Moment hierarchy for the spin-1/2 Heisenberg model on the square-hexagon-dodecagon lattice with centred hexagons, J = (1, 0.6, 0.4, 1)

Spins 1/2 sit on the infinite square-hexagon-dodecagon lattice with centred hexagons. Its 2D cell has 14 sites (A1, A2, B1 to B12), and B8(0,1) is B8 shifted by (0,1) cells. Each cell's 30 bonds form four symmetry classes:
class 1, J₁ = 1: B1–B6, B2–B5, B3–B11, B4–B10, B7–B12, B8–B9 (making dimers)
class 2, J₂ = 0.6: B1–B8(0,1), B2–B3, B4–B7(−1,0), B5–B11, B6–B9(0,1), B10–B12(−1,0) (making dimers)
class 3, J₃ = 0.4: B1–B2, B3–B4, B5–B12, B6–B7, B8–B10, B9–B11 (making dimers)
class 4, J₄ = 1: A1–B1, A1–B2, A1–B5, A1–B6, A1–B7, A1–B12, A2–B3, A2–B4, A2–B8, A2–B9, A2–B10, A2–B11 (spokes, making six-arm stars)
H = Σ J Sᵢ·Sⱼ counts each bond once, with ħ = 1. Bound the ground-state energy per site, e.

Bounds and proved ranges are rounded outwards (lower ends down, upper ends up), and a tiny safety margin can shift even round values. Gaps and percentages come from the printed numbers.

Let c₁, c₂, c₃, c₄ be the means of ⟨S·S⟩ over each class. Then e = (3/7)c₁ + (9/35)c₂ + (6/35)c₃ + (6/7)c₄. Squares give a first bound. Their four-spin terms cancel by S×S = iS, and an unbonded pair is given its extreme S·S.
Let S be A1's spin, and L₄ the sum over B1, B2, B5, B6, B7, B12. For U = −2.9 S − 0.5 L₄ + iS×L₄ and V = 1.5 + S·L₄,
  0 ≤ U†·U + V² = 8.5575 + 9.7 S·L₄ + L₄².
On average S·L₄ = 6c₄ and L₄² ≤ 9 + 6c₁ + 6c₃, so 6c₁ + 6c₃ + 58.2 c₄ ≥ −17.5575.
Let S be B1's spin, and L₁ the spin of B6, L₂ the spin of B8(0,1), L₃ the spin of B2 and L₄ the spin of A1. For U = −1.8 S − 0.5 L₁ − 0.3 L₂ − 0.1 L₃ − 0.4 L₄ + iS×(L₁ + 0.6 L₂ + 0.3 L₃ + 0.9 L₄) and V = 0.9 + S·(L₁ + 0.6 L₂ + 0.3 L₃ + 0.9 L₄),
  0 ≤ U†·U + V² = 3.24 + 5.2 S·L₁ + 3.6 S·L₂ + 1.83 S·L₃ + 4.77 S·L₄ + L₁² + 1.2 L₁·L₂ + 0.55 L₁·L₃ + 1.75 L₁·L₄ + 0.36 L₂² + 0.33 L₂·L₃ + 1.05 L₂·L₄ + 0.0775 L₃² + 0.485 L₃·L₄ + 0.7675 L₄².
On average S·L₁ = c₁, S·L₂ = c₂, S·L₃ = c₃, S·L₄ = c₄, L₁² = 0.75, L₁·L₂ ≤ 0.25, L₁·L₃ ≤ 0.25, L₁·L₄ = c₄, L₂² = 0.75, L₂·L₃ ≤ 0.25, L₂·L₄ ≤ 0.25, L₃² = 0.75, L₃·L₄ = c₄ and L₄² = 0.75, so 5.2 c₁ + 3.6 c₂ + 1.83 c₃ + 7.005 c₄ ≥ −5.67625.
Multiplying by 0.00613 and 1/14 and adding gives e ≥ −0.51308 + R, with the remainder R = 0.02037 c₁ + 0.00394 c₃ + 0.00002 c₄ (rounded away from zero). Since c₁ ≥ −3/4, c₃ ≥ −3/4 and c₄ ≥ −3/4, R ≥ −0.01825. So e ≥ −0.5314.

Any state bounds e from above. These repeat a unit along the given cell vectors, perhaps with commuting or disjoint gates on top, so that interval arithmetic can evaluate them on the infinite lattice.
optimized unit | repeated by | e ≤
14 unentangled spins | (1,0) (0,1) | −0.2525
14 spins with 30 commuting gates exp(−iθSᶻSᶻ), one a bond, in local axes | (1,0) (0,1) | −0.3664
two 14-site clusters | (1,0) (1,−2) | −0.3823
one 14-site cluster joined by two 4-site gates | (1,0) (0,1) | −0.4005

The matrix ⟨P†Q⟩ over any list of operators is positive semidefinite in every state. A ground state averaged over symmetries keeps its energy, so entries can be equated under translations and 12 point operations, and many vanish or coincide by spin symmetries and time reversal. Optimizing over the remaining entries, or moments, is a semidefinite program, whose dual certificate is verified in interval arithmetic. Lists are centred on A1 and B1, with 1 included, and reach is the sum of an operator's sites' distances from the centre, in bonds. For example, with A1, B1, B2 as sites 0 to 2, the matrix's real part, summed over components, includes
P \ Q | S₀ | S₁ | S₂ | iS₀×S₁ | iS₀×S₂
S₀ | 3/4 | c₄ | c₄ | −c₄ | −c₄
S₁ | c₄ | 3/4 | c₃ | c₄ | 0
S₂ | c₄ | c₃ | 3/4 | 0 | c₄
iS₀×S₁ | −c₄ | c₄ | 0 | 3/8 − (1/2)c₄ | (1/2)c₃
iS₀×S₂ | −c₄ | 0 | c₄ | (1/2)c₃ | 3/8 − (1/2)c₄

rung | operators added (how many at each centre) | moments | e ≥ | relative gap to −0.4005 | uncertified c₁, c₂, c₃, c₄ | seconds
1 | Sᵢ to reach 1 (7+5) | 9 | −0.7577 | 89% | −0.56, −0.75, −0.56, −0.27 | <0.1
2 | Sᵢ to reach 4 (34+33) | 84 | −0.7577 | 89% | −0.56, −0.75, −0.56, −0.27 | <0.1
3 | Sᵢ·Sⱼ on bonds to reach 4 (21+20) | 145 | −0.5358 | 34% | −0.36, −0.62, −0.33, −0.19 | <0.1
4 | Sᵢ×Sⱼ on bonds to reach 6 (39+37) | 439 | −0.4594 | 15% | −0.37, −0.43, −0.16, −0.19 | 0.2
5 | rank-2 SᵢSⱼ on bonds to reach 4 (21+20) | 439 | −0.4592 | 15% | −0.37, −0.43, −0.15, −0.19 | 0.2
6 | products of spins two steps apart to reach 3 (81+54) | 1014 | −0.4431 | 11% | −0.35, −0.42, −0.19, −0.18 | 1
7 | three-spin products to reach 2 (60+24) | 1345 | −0.4301 | 7.4% | −0.36, −0.42, −0.17, −0.16 | 2
8 | Sᵢ·Sⱼ on bonds to reach 5 (33+32); Sᵢ×Sⱼ on bonds to reach 8 (60+60); rank-2 SᵢSⱼ on bonds to reach 5 (33+32); three-spin products to reach 5 (180+148) | 4475 | −0.4245 | 6.0% | −0.36, −0.41, −0.17, −0.16 | 40
Rank 2 is the symmetric traceless part of the tensor product, and pairs two steps apart get all three products. Three-spin products live on connected triples, as Sᵢ(Sⱼ·Sₖ) and Sᵢ·(Sⱼ×Sₖ). The levels of a three-arm star require c₁ + c₂ + c₃ ≥ −1.25, but rungs 1, 2 and 3 have −1.87, −1.87 and −1.31. Rung 4 has −0.96.

Starting from rung 7's −0.4301, each group of operators is either dropped or extended by one shell, and the extensions' gains were used to choose rung 8:
operators | e ≥ if dropped | next reach (how many) | moments | e ≥ if extended
Sᵢ | −0.4364 | 5 (52+49) | 1720 | −0.4298
Sᵢ·Sⱼ on bonds | −0.4302 | 5 (33+32) | 1475 | −0.4298
Sᵢ×Sⱼ on bonds | −0.4369 | 7 (57+53) | 1731 | −0.4288
rank-2 SᵢSⱼ on bonds | −0.4301 | 5 (33+32) | 1475 | −0.4301
products of spins two steps apart | −0.4329 | 4 (117+102) | 1862 | −0.4293
three-spin products | −0.4431 | 3 (108+68) | 1634 | −0.4268
Dropping three-spin products costs most, 0.013 or 44% of that rung's gap. Of the extensions that were run, that of three-spin products gains most, 0.0033 or 11% of that rung's gap. Adding Sᵢ·Sⱼ on bonds gained 0.2219 at first, but only 0.0001 of that is lost by dropping them now.

Rung 8 raises the −0.5314 worked out above to −0.4245, with a separate certificate that isn't printed. So −0.4245 ≤ e ≤ −0.4005, which is 0.1480 to 0.1720 below the unentangled state's −0.2525. Diagonalizing 14 sites with periods (1,0) (0,1) gives an uncertified −0.4226. Minimizing and maximizing a mean under rung 7 and e ≤ −0.4005 bounds it too.
symmetry-averaged mean | rung 8, uncertified | best trial state | proved range
c₁ | −0.364 | −0.399 | −0.596 to −0.113
c₂ | −0.406 | −0.373 | −0.615 to −0.162
c₃ | −0.166 | −0.123 | not run
c₄ | −0.158 | −0.131 | −0.234 to −0.051
S·S on A1–B3 (2 steps) | 0.075 | not run | −0.110 to 0.147
S·S on A1–A2 (3 steps) | −0.226 | not run | ≥ −0.642
S·S on A1–B4 (3 steps) | 0.051 | not run | ≥ −0.301
S·S on A1–B8 (4 steps) | 0.066 | not run | not run
S·S on A1–B2(1,0) (4 steps) | −0.049 | not run | not run

At other values of J₄, rung 7 and a state with commuting gates, its repeating unit and angles chosen afresh for each row, give these bounds, beside the rung's uncertified means:
J₄ | e ≥ | e ≤ | relative gap | c₁ | c₂ | c₃ | c₄ | S·S on A1–B3
0.25 | −0.3697 | −0.3286 | 13% | −0.60 | −0.32 | −0.14 | −0.02 | 0.01
0.5 | −0.3787 | −0.3342 | 13% | −0.54 | −0.36 | −0.16 | −0.06 | 0.04
0.75 | −0.3988 | −0.3465 | 15% | −0.44 | −0.40 | −0.17 | −0.12 | 0.06
1.25 | −0.4677 | −0.3936 | 19% | −0.30 | −0.44 | −0.16 | −0.19 | 0.09
1.5 | −0.5091 | −0.4279 | 19% | −0.26 | −0.46 | −0.14 | −0.20 | 0.10
2 | −0.6010 | −0.5190 | 16% | −0.15 | −0.52 | −0.06 | −0.23 | 0.13